A sum of squares for free fermions on a bow tie

The c are fermion operators, and n = c†c. There are N particles. Enclose the lowest eigenvalue E₀ of
  (a) H = 2n₃ − (2c†₁c₂ + c†₁c₃ + c†₂c₃ + 2c†₃c₄ + 2c†₃c₅ + c†₄c₅ + h.c.); N = 2
  (b) H = −(3c†₁c₂ − c†₁c₃ − c†₂c₃ + 3c†₃c₄ + 3c†₃c₅ + 3c†₄c₅ + h.c.); N = 2

Bounds are rounded outwards (lower ones down, upper ones up). Unless stated otherwise, percentages come from the rounded numbers as printed.

(a) The aim is to write the energy as a constant plus squares A†A, whose means cannot be negative. H is unchanged by complex conjugation and the site permutations (1 2) and (4 5). Average the ground state over the group that these generate, and write ≃ between operators that then have equal means. Then H ≃ 2n₃ − 4c†₁c₂ − 4c†₁c₃ − 8c†₃c₄ − 2c†₄c₅. Take
  A₁ = 7c₁ − 3c₂ − 9c₃ − c₄ + 9c₅
    A₁†A₁ = 49n₁ + 9n₂ + 81n₃ + n₄ + 81n₅ − (21c†₁c₂ + 63c†₁c₃ + 7c†₁c₄ − 63c†₁c₅ − 27c†₂c₃ − 3c†₂c₄ + 27c†₂c₅ − 9c†₃c₄ + 81c†₃c₅ + 9c†₄c₅ + h.c.) ≃ 58n₁ + 81n₃ + 82n₄ − 42c†₁c₂ − 72c†₁c₃ + 64c†₁c₄ − 144c†₃c₄ − 18c†₄c₅
  A₂ = 2c†₁ + 2c†₂ + 3c†₃ + 4c†₄ + 4c†₅
    A₂†A₂ = 49 − 4n₁ − 4n₂ − 9n₃ − 16n₄ − 16n₅ − (4c†₁c₂ + 6c†₁c₃ + 8c†₁c₄ + 8c†₁c₅ + 6c†₂c₃ + 8c†₂c₄ + 8c†₂c₅ + 12c†₃c₄ + 12c†₃c₅ + 16c†₄c₅ + h.c.) ≃ 49 − 8n₁ − 9n₃ − 32n₄ − 8c†₁c₂ − 24c†₁c₃ − 64c†₁c₄ − 48c†₃c₄ − 32c†₄c₅
  (Σn − 2) ≃ −2 + 2n₁ + n₃ + 2n₄, whose mean is 0
Let W = A₁†A₁ + A₂†A₂ − 25(Σn − 2), and compare it with the energy term by term:
operator | coefficient in W | in 24H
c†₁c₂ | −42 − 8 = −50 | −96
c†₁c₃ | −72 − 24 = −96 | −96
c†₃c₄ | −144 − 48 = −192 | −192
c†₄c₅ | −18 − 32 = −50 | −48
n₃ | 81 − 9 − 25 = 47 | 48
n₁ | 58 − 8 − 25·2 = 0 | 0
c†₁c₄ | 64 − 64 = 0 | 0
n₄ | 82 − 32 − 25·2 = 0 | 0
1 | 49 − 25·(−2) = 99 | 0
So 24H ≃ W − 99 + n₃ − 46c†₁c₂ + 2c†₄c₅. As ⟨W⟩ ≥ 0 and products of n's have means in [0, 1] and the other terms in [−½, ½], E₀ ≥ (−99 − 23 − 1)/24 = −41/8 = −5.125.

For an upper bound, take the state (unnormalized; a ket lists its sites' occupations, and its own creation operators stand in the order of those sites):
  5|10100⟩ + 6|10010⟩ + 6|10001⟩ + 5|01100⟩ + 6|01010⟩ + 6|01001⟩ + 2|00110⟩ + 2|00101⟩ on sites 1, 2, 3, 4 and 5, with ⟨c†₁c₂⟩ = 97/202, ⟨c†₁c₃⟩ = ⟨c†₂c₃⟩ = 12/101, ⟨c†₃c₄⟩ = ⟨c†₃c₅⟩ = 30/101, ⟨c†₄c₅⟩ = 38/101, ⟨n₃⟩ = 29/101
This gives −4·(97/202) − 4·(12/101) − 8·(30/101) − 2·(38/101) = −558/101 from the hopping and 2·(29/101) = 58/101 from the site terms. So ⟨H⟩ = −500/101 ≤ −4.9504.

Hence −5.125 ≤ E₀ ≤ −4.9504, a gap of 3.2% of the energy that the trial state gains by hopping (5.525). Numerically (uncertified) E₀ ≈ −4.9517, so the lower bound has over 99% of the slack. Of the unrounded lower bound's slack in the ground state, in shares rounded to add up, the squares in turn hold 14%, 14%, and the leftover terms 72%.

(b) Average as before. Then H ≃ −6c†₁c₂ + 4c†₁c₃ − 12c†₃c₄ − 6c†₄c₅. Take
  A₁ = c₃
    A₁†A₁ = n₃
  A₂ = 3c†₁ + 3c†₂ − c†₃
    A₂†A₂ = 19 − 9n₁ − 9n₂ − n₃ − (9c†₁c₂ − 3c†₁c₃ − 3c†₂c₃ + h.c.) ≃ 19 − 18n₁ − n₃ − 18c†₁c₂ + 12c†₁c₃
  A₃ = c†₃ + c†₄ + c†₅
    A₃†A₃ = 3 − n₃ − n₄ − n₅ − (c†₃c₄ + c†₃c₅ + c†₄c₅ + h.c.) ≃ 3 − n₃ − 2n₄ − 4c†₃c₄ − 2c†₄c₅
  (Σn − 2) ≃ −2 + 2n₁ + n₃ + 2n₄, whose mean is 0
Let W = A₁†A₁ + A₂†A₂ + 9A₃†A₃ + 9(Σn − 2):
operator | in W | in 3H
c†₁c₂ | −18 | −18
c†₁c₃ | 12 | 12
c†₃c₄ | 9·(−4) = −36 | −36
c†₄c₅ | 9·(−2) = −18 | −18
n₃ | 1 − 1 + 9·(−1) + 9 = 0 | 0
n₁ | −18 + 9·2 = 0 | 0
n₄ | 9·(−2) + 9·2 = 0 | 0
1 | 19 + 9·3 + 9·(−2) = 28 | 0
So 3H ≃ W − 28. As ⟨W⟩ ≥ 0, E₀ ≥ −28/3 ≥ −9.3334.

For an upper bound, take the state:
  3|10100⟩ + 3|10010⟩ + 3|10001⟩ + 3|01100⟩ + 3|01010⟩ + 3|01001⟩ − |00110⟩ − |00101⟩ on sites 1, 2, 3, 4 and 5, with ⟨c†₁c₂⟩ = 27/56, ⟨c†₁c₃⟩ = ⟨c†₂c₃⟩ = −3/28, ⟨c†₃c₄⟩ = ⟨c†₃c₅⟩ = 9/28, ⟨c†₄c₅⟩ = 19/56
This gives −6·(27/56) + 4·(−3/28) − 12·(9/28) − 6·(19/56) = −129/14 from the hopping. So ⟨H⟩ = −129/14 ≤ −9.2142.

Hence −9.3334 ≤ E₀ ≤ −9.2142, a gap of 1.3% of the energy that the trial state gains by hopping (9.214). Numerically E₀ ≈ −9.2170, so the lower bound has 98% of the slack. The squares hold 98%, under 1%, 2%.